Which solvable potential comes closest to a sum of inverse powers?

In the continuum in three dimensions, H = −∇² + V(r) (ħ = 1, mass ½), with V(r) = −4/r + 2/r^(3/2). With n radial nodes, bound the levels (n = 0, ℓ = 0), (n = 0, ℓ = 1), (n = 0, ℓ = 2) and (n = 2, ℓ = 0) by pointwise comparison with solvable potentials. Errors, in brackets, are relative to the binding energy.

Bounds are rounded outwards (lower ones down, upper ones up). Errors and the gap come from the printed numbers.

Let U be V plus the centrifugal term. If U − W ≥ c everywhere, min–max puts each level above c plus W's level, and U − W ≤ c puts it below. Each c is proved in interval arithmetic, for rounded parameters. Only some of the forms tried are listed. On each side the last is the best, leaving aside any that barely improves on a simpler one. Errors are measured from the middle of the node count's interval.

For n = 0, ℓ = 0, U = −4/r + 2/r^(3/2), and a validated node count gives −0.9271 < E < −0.9270.
- The Coulomb form, W = s(s − 1)/r² − b/r, has the level −b²/(2n + 2s)². With s = 1 and b = 1.45: W = −1.45/r and U − W ≥ −0.6142, tightest at r ≈ 1.4. Adding −(1.45/2)² ≈ −0.5256 gives E ≥ −1.140 (23%).
- The Pöschl–Teller form, W = α²s(s − 1)/sinh²(αr) − α²b(b + 1) sech²(αr), has the level −α²(b − s − 2n)² if b > s + 2n. With α = 0.62, s = 0.99 and b = 1.71: W = −0.00380556/sinh²(0.62r) − 1.78134804 sech²(0.62r) and U − W ≥ −0.7994, tightest at r ≈ 0.69 and 2.5. Adding −(0.62·0.72)² ≈ −0.1993 gives E ≥ −0.999 (7.8%).
- From below, the search found no gain from moving s away from 1 in the Coulomb form.
- Pöschl–Teller, with α = 0.33, s = 1.22 and b = 3.85: W = 0.02922876/sinh²(0.33r) − 2.03343525 sech²(0.33r) and U − W ≤ 0.0027, tightest at r ≈ 2.0 and ∞. Adding −(0.33·2.63)² ≈ −0.7533 gives E ≤ −0.750 (19%).
- Kratzer, with s = 1.67 and b = 3.11: W = 1.1189/r² − 3.11/r and U − W ≤ 0.003, tightest at r ≈ 1.2 and ∞. Adding −(3.11/3.34)² ≈ −0.8670 gives E ≤ −0.864 (6.8%).
- The trigonometric Rosen–Morse form, W = s(s − 1)α²/sin²(αr) − bα cot(αr), has the level −b²/(2n + 2s)² + α²(n + s)² inside a wall at π/α. With α = 0.23, s = 1.47 and b = 2.36: W = 0.03654861/sin²(0.23r) − 0.5428 cot(0.23r) and U − W ≤ −0.3791, tightest at r ≈ 0.73 and 2.6. Adding 0.3381² − (2.36/2.94)² ≈ −0.5300 gives E ≤ −0.909 (1.9%).
The gap is 9.7%. This is how far the two best curves lie from U:
r | 0.56 | 1.1 | 2.1 | 3.4 | 5
probability inside r | 2% | 14% | 51% | 86% | 98%
Pöschl–Teller, below | 0.042 | 0.059 | 0.010 | 0.044 | 0.193
trigonometric Rosen–Morse, above | 0.016 | 0.008 | 0.003 | 0.005 | 0.043

For n = 0, ℓ = 1, U = −4/r + 2/r^(3/2) + 2/r², and a validated node count gives −0.48095 < E < −0.48094.
- Coulomb, with s = 2 and b = 2.36: W = 2/r² − 2.36/r and U − W ≥ −0.1634, tightest at r ≈ 3.3. Adding −(2.36/4)² ≈ −0.3481 gives E ≥ −0.512 (6.5%).
- Pöschl–Teller, with α = 0.29, s = 1.59 and b = 2.7: W = 0.07889421/sinh²(0.29r) − 0.840159 sech²(0.29r) and U − W ≥ −0.3945, tightest at r ≈ 1.8 and 4.9. Adding −(0.29·1.11)² ≈ −0.1036 gives E ≥ −0.499 (3.8%).
- Pöschl–Teller, with α = 0.18, s = 2.09 and b = 5.62: W = 0.07381044/sinh²(0.18r) − 1.20542256 sech²(0.18r) and U − W ≤ 0.0016, tightest at r ≈ 4.0 and ∞. Adding −(0.18·3.53)² ≈ −0.4037 gives E ≤ −0.402 (16%).
- Kratzer, with s = 2.49 and b = 3.42: W = 3.7101/r² − 3.42/r and U − W ≤ 0.0017, tightest at r ≈ 2.9. Adding −(3.42/4.98)² ≈ −0.4716 gives E ≤ −0.469 (2.5%).
- Trigonometric Rosen–Morse, with α = 0.078, s = 2.32 and b = 2.92: W = 0.0186316416/sin²(0.078r) − 0.22776 cot(0.078r) and U − W ≤ −0.11585, tightest at r ≈ 5.4. Adding 0.18096² − (2.92/4.64)² ≈ −0.36328 gives E ≤ −0.4791 (0.38%).

For n = 0, ℓ = 2, U = −4/r + 2/r^(3/2) + 6/r², and a validated node count gives −0.273872 < E < −0.273871.
- Coulomb, with s = 3 and b = 2.81: W = 6/r² − 2.81/r and U − W ≥ −0.06242, tightest at r ≈ 6.4. Adding −(2.81/6)² ≈ −0.21934 gives E ≥ −0.2818 (2.9%).
- Pöschl–Teller, with α = 0.15, s = 2.19 and b = 3.91: W = 0.05863725/sinh²(0.15r) − 0.43195725 sech²(0.15r) and U − W ≥ −0.21246, tightest at r ≈ 4.0 and 9.0. Adding −(0.15·1.72)² ≈ −0.06656 gives E ≥ −0.2791 (1.9%).
- The pseudoharmonic form, W = s(s − 1)/r² + b²r², has the level b(4n + 2s + 1). With s = 3.05 and b = 0.0504: W = 6.2525/r² + 0.00254016r² and U − W ≤ −0.5768, tightest at r ≈ 8.4. Adding 0.0504·7.1 ≈ 0.35784 gives E ≤ −0.218 (20%).
- Kratzer, with s = 3.44 and b = 3.59: W = 8.3936/r² − 3.59/r and U − W ≤ 0.00139, tightest at r ≈ 5.5. Adding −(3.59/6.88)² ≈ −0.27228 gives E ≤ −0.2708 (1.1%).
- Trigonometric Rosen–Morse, with α = 0.034, s = 3.29 and b = 3.24: W = 0.0087094196/sin²(0.034r) − 0.11016 cot(0.034r) and U − W ≤ −0.043563, tightest at r ≈ 8.4. Adding 0.11186² − (3.24/6.58)² ≈ −0.229946 gives E ≤ −0.27350 (0.14%).

For n = 2, ℓ = 0, U = −4/r + 2/r^(3/2), and a validated node count gives −0.21613 < E < −0.21612.
- Coulomb, with s = 1 and b = 2.82: W = −2.82/r and U − W ≥ −0.0609, tightest at r ≈ 6.5. Adding −(2.82/6)² ≈ −0.2209 gives E ≥ −0.282 (30%).
- Pöschl–Teller, with α = 0.23, s = 0.79 and b = 5.27: W = −0.00877611/sinh²(0.23r) − 1.74796941 sech²(0.23r) and U − W ≥ −0.2676, tightest at r ≈ 0.74 and 10. Adding −(0.23·0.48)² ≈ −0.0122 gives E ≥ −0.280 (30%).
- Pöschl–Teller, with α = 0.051, s = 1.21 and b = 11.9: W = 0.0006609141/sinh²(0.051r) − 0.39927951 sech²(0.051r) and U − W ≤ 0.0008, tightest at r ≈ 14 and ∞. Adding −(0.051·6.69)² ≈ −0.1164 gives E ≤ −0.115 (47%).
- Kratzer, with s = 1.94 and b = 3.45: W = 1.8236/r² − 3.45/r and U − W ≤ 0, tightest at r ≈ 3.3 and ∞. Adding −(3.45/7.88)² ≈ −0.1917 gives E ≤ −0.191 (12%).
- Trigonometric Rosen–Morse, with α = 0.048, s = 1.61 and b = 2.9: W = 0.0022627584/sin²(0.048r) − 0.1392 cot(0.048r) and U − W ≤ −0.0783, tightest at r ≈ 13. Adding 0.17328² − (2.9/7.22)² ≈ −0.13131 gives E ≤ −0.2096 (3.0%).

By these comparisons, the step from (n = 0, ℓ = 2) up to (n = 2, ℓ = 0) is between −0.007 and 0.070, which leaves their order open.